Lowest energy at 1 flux quantum per cell in an oblique lattice with plane group p2

A spinless charge in the infinite plane has H = (−i∇ − A)² + V, with

V = 0.2 C₁ − 0.1 C₂ − 0.2 C₃
C₁ = cos x
C₂ = cos y
C₃ = cos(x − y)

The coordinates are the phases bᵢ·r of the cell's reciprocal basis, so ∇² = ∂x² + 0.5∂x∂y + 1.25∂y², with energies in units of ħ²b₁²/2m. Reciprocal vectors G = (h, j) have integer entries, and |G|² = h² + 0.5hj + 1.25j². Lengths are in units of 1/b₁. The field B = curl A is uniform, and B times the cell's area is 2π × 1. Bound the bottom E₀ of the spectrum.

Bounds are rounded outwards (lower ones down, upper ones up) unless marked ≈, and the factors exp(−X/2) and √(1 − exp(−X)) below are rounded up. Percentages come from the printed numbers.

The cell's area is 4π²/√1.1875, so B ≈ 0.1734351, and without V the Landau levels are (2n + 1)B. Term by term V ≥ −(0.2×1 + 0.1×1 + 0.2×1) = −0.5, and subdividing the cell proves V ≥ v = −0.301. Hence E₀ ≥ B + v ≥ −0.1276. By the diamagnetic inequality, E₀ is also at least its value with no field, which plane waves put above −0.0318. To mix the two, let K = (−i∇ − A)² ≥ B and write H = 0.7K + (0.3K + V). The bracket is at least the bottom of −0.3∇² + V, which plane waves put above −0.0819. So E₀ ≥ 0.7B − 0.0819 ≥ 0.0395, better than either.

Let P project on the lowest Landau level. It turns a wave exp(iG·r) into exp(−X/2) times a unitary, with X = |G|²/2B. These are the waves of V and V²:

wave | G² | sum of coefficients' sizes ≤ | X | exp(−X/2) ≤
C₁ | 1 | 1 | 2.883 | 0.237
C₂ | 1.25 | 1 | 3.604 | 0.165
C₃ | 1.75 | 1 | 5.045 | 0.081
C₄ = cos(x + y) | 2.75 | 1 | 7.93 | 0.019
C₅ = cos 2x | 4 | 1 | 11.5 | 0.004
C₆ = cos(2x − y) | 4.25 | 1 | 12.3 | 0.003
C₇ = cos(x − 2y) | 5 | 1 | 14.4 | 0.001
C₈ = cos 2y | 5 | 1 | 14.4 | 0.001
C₉ = cos(2x − 2y) | 7 | 1 | 20.2 | 0.001

So ‖PVP‖ ≤ 0.2×0.237 + 0.1×0.165 + 0.2×0.081 = 0.0801. Each wave leaks out of the level with amplitude √(1 − exp(−X)), so the squared coupling to higher levels is at most (0.2×0.972 + 0.1×0.987 + 0.2×0.997)² ≤ 0.2426. It's also at most ‖PV²P‖, and
V² = 0.045 + 0.02 C₁ − 0.04 C₂ − 0.02 C₃ − 0.02 C₄ + 0.02 C₅ − 0.04 C₆ + 0.02 C₇ + 0.005 C₈ + 0.02 C₉
makes that at most 0.045 + 0.02×0.237 + 0.04×0.165 + 0.02×0.081 + 0.02×0.019 + 0.02×0.004 + 0.04×0.003 + 0.02×0.001 + 0.005×0.001 + 0.02×0.001 ≤ 0.0586. The two blocks of H are at least B − 0.0801 ≥ 0.09333 and 3B + v ≥ 0.21930. The 2×2 matrix with that diagonal and squared coupling 0.0586 gives E₀ ≥ −0.0939, which is no improvement. From above, the level's Gaussian state damps each wave by exp(−X). Centred at (1, 0)π, where C₁ ≈ −1.000, C₂ ≈ 1.000 and C₃ ≈ −1.000, it gives E₀ ≤ 0.1609.

The unitaries for (1, 0) and (0, 1) commute up to exp(±2πi × 1), so they reduce to plain phases exp(iθ₁) and exp(iθ₂). Now let P keep N levels. At each θ, Ritz's method gives an upper bound. Any E < (2N + 1)B + v is a lower one if no eigenvalue falls below it on subtracting [PV²P − (PVP)²]/[(2N + 1)B + v − E] (Schur). The best state's energy is stationary in θ, so a grid of half-spacing δ misses it by at most ½Σ|V(G)|(|h| + |j|)²δ² ≈ 0.550δ², an allowance that the lower bounds include.

N | (2N + 1)B + v | E₀ ≥ | E₀ ≤ | width/(B − E₀) | allowance for θ | time
1 | 0.22 | −0.0358 | 0.0936 | 138% | 0.0019 | 0.8 s
2 | 0.57 | 0.0448 | 0.0936 | 52% | 0.00021 | 0.7 s
4 | 1.26 | 0.0705 | 0.0900 | 21% | 0.00021 | 0.5 s
8 | 2.65 | 0.0795 | 0.0818 | 2.5% | 2.3×10⁻⁵ | 0.7 s
32 | 10.97 | 0.079866 | 0.079890 | 0.026% | 2.3×10⁻⁵ | 1.5 s

So 0.079866 ≤ E₀ ≤ 0.079890, and the lattice lowers the energy by between 0.093545 and 0.093570. The lowest level's upper bound alone finds 85% of the proved 0.093545. At other fields:

flux quanta | B | E₀ | B − E₀
0 | 0 | [−0.0318, −0.0317] | [0.0317, 0.0318]
1 | 0.1734351 | [0.079866, 0.079890] | [0.093545, 0.093570]
2 | 0.34687 | [0.2186, 0.2191] | [0.1277, 0.1283]